Bose–Bose mixture on the nbo net at filling 1/2 + 1/2

Each site of the infinite nbo net (the face and edge centres of a cubic lattice, with square-planar bonds) holds any number of bosons a and b, with n = n_a + n_b. A site has 4 neighbours.
H = −Σ_⟨ij⟩ K_ij + Σ u_i, with K_ij = a_i†a_j + b_i†b_j + h.c. and u = (5/2)n_a(n_a − 1) + (5/2)n_b(n_b − 1) + (5/2)n_a n_b.
Bound e, the lowest energy per site at mean density ⟨n_a⟩ = 1/2 and ⟨n_b⟩ = 1/2.

Bounds and percentage ranges are rounded outwards (lower ends down, upper ends up), and the tail's coefficients down. Gaps and other percentages come from the printed numbers.

Anderson's bound writes H as a sum of overlapping cluster Hamiltonians h, each at least its lowest level. A chemical potential handles the density: replacing u by v = u + n shifts e by 1. Each h conserves N = Σ n, so small N can be diagonalized (levels at or near the minimum are rounded down, to certified floors). For the tail of large N, h is bounded by a sum of one-site floors, since ±K_ij ≤ n_i + n_j, and minimizing over the composition gives u ≥ (15/8)n² − (5/2)n.
A bond has h = −K₁₂ + ¼(v₁ + v₂). On |a, b⟩, |ab, 0⟩ (symmetrized) it is [1/2, −2; −2, 9/8]. For N = 0…4 the lowest levels, with their (N_a, N_b), are 0, −0.75 (1, 0), −1.2118 (1, 1), −1.125 (2, 1), −0.728 (2, 2). For whole n the floor is 0.46875n² − 1.375n ≥ n − 2.90625 on each end, so h ≥ N − 5.8125, which is at least −0.8125 from N = 5 on. So e ≥ −1 + 2 × (−1.2118) ≥ −3.424.

For the star of bonds around a site, let h be 0.58u + 0.61n at the centre, plus the mean of 0.42u + 0.92n − 2K over its 4 neighbours. For N = 0…8 the lowest levels, with their (N_a, N_b), are 0, −0.598 (1, 0), −1.011 (1, 1), −1.226 (2, 1), −1.365 (2, 2), −1.3673 (3, 2), −1.301 (3, 3), −1.11 (4, 3), −0.852 (4, 4), and none is below −0.469 from there to N = 12. For whole n the floor is 1.0875n² − 2.84n ≥ 0.6n − 2.53 on the centre and 0.19687n² − 0.5325n ≥ 0.6n − 1.62567 on each of 4 tips, so h ≥ 0.6N − 9.03268, which is at least −1.2327 from N = 13 on. The stars add up to H with u replaced by u + 1.53n, so e ≥ −1.53 − 1.3673 ≥ −2.898.

Trial states bound e from above. The best Gutzwiller product of one-site states that was found has probabilities P(0), P(1), … ≈ 0.270, 0.493, 0.205, 0.030, 0.002, <0.001, … with |⟨a⟩| = 0.68 and |⟨b⟩| = 0.68. From its unrounded amplitudes, on-site energy 1.06232 and hopping −3.69029 give e ≤ −2.627. Products of clusters of 2 sites, holding 1/4 of the bonds, give −2.640.

In the table, a cluster's bonds first have equal weights within a class, each with its share of its ends. Then each u, n_a, n_b and bond gets its own weight. The chemical potential is optimized for every entry. Sectors up to the listed N are certified one by one, on symmetric states, which hold the lowest level by Perron–Frobenius. Gaps from the reweighted bounds to −2.640 are relative to T = 3.69, the size of the hopping energy in the cluster product.
clusters | sites | N ≤ | states in the largest sector | e ≥ (equal) | e ≥ (reweighted) | gap | seconds
bonds | 2 | 18 | 50 | −3.424 | −3.424 | 21% | 0.4
pairs of adjacent bonds | 3 | 8 | 117 | −3.086 | −3.080 | 12% | 0.3
stars | 5 | 13 | 3836 | −2.901 | −2.898 | 7.0% | 3

Once averaged over the lattice's symmetries, a state has the same ⟨n⟩, ⟨u⟩ and ⟨K⟩ throughout each class, and reweighting exploits that. The optimum of the equally weighted stars has these uncertified averages:
part | averages | its best share of the class's u or K
α: 1 site of degree 4 | ⟨n⟩ = 1.00, ⟨u⟩ = 0.931 | 0.58
β: 4 sites of degree 1 | ⟨n⟩ = 1.00, ⟨u⟩ = 0.841 | 0.42
4 bonds α–β | ⟨K⟩ = 1.89 | 1.00
After reweighting, ⟨u⟩ = 0.890 on sites and ⟨K⟩ = 1.89 on bonds. Leaving the weights of n or of u unoptimized gives −2.898 or −2.901. With all weights free, also making equivalent sites agree on every P(n) up to n = 4 gives −2.897. At the reweighted optimum (−2.898) the 5-site cluster has N = 5, and P(n) ≈ 0.251, 0.520, 0.207, 0.021, 0.001, <0.001, … on a site of degree 4, against 0.269, 0.495, 0.205, 0.029, 0.002, <0.001, … in the cluster product. Thus −2.897 ≤ e ≤ −2.640, and the Gutzwiller bound is too high by 0.35% to 7.4% of T.

With the hopping scaled by s, using reweighted pairs of adjacent bonds:
s | e ≥ | Gutzwiller e ≤
1/4 | −0.393 | −0.161
1/2 | −1.211 | −0.870
3/4 | −2.128 | −1.722
5/4 | −4.048 | −3.561
3/2 | −5.025 | −4.512
2 | −6.995 | −6.442
As e is concave in s, the true hopping energy at s = 1 is at least (−6.995 + 2.64)/1 = −4.355 and at most (−2.64 + 0.393)/0.75 = −2.996.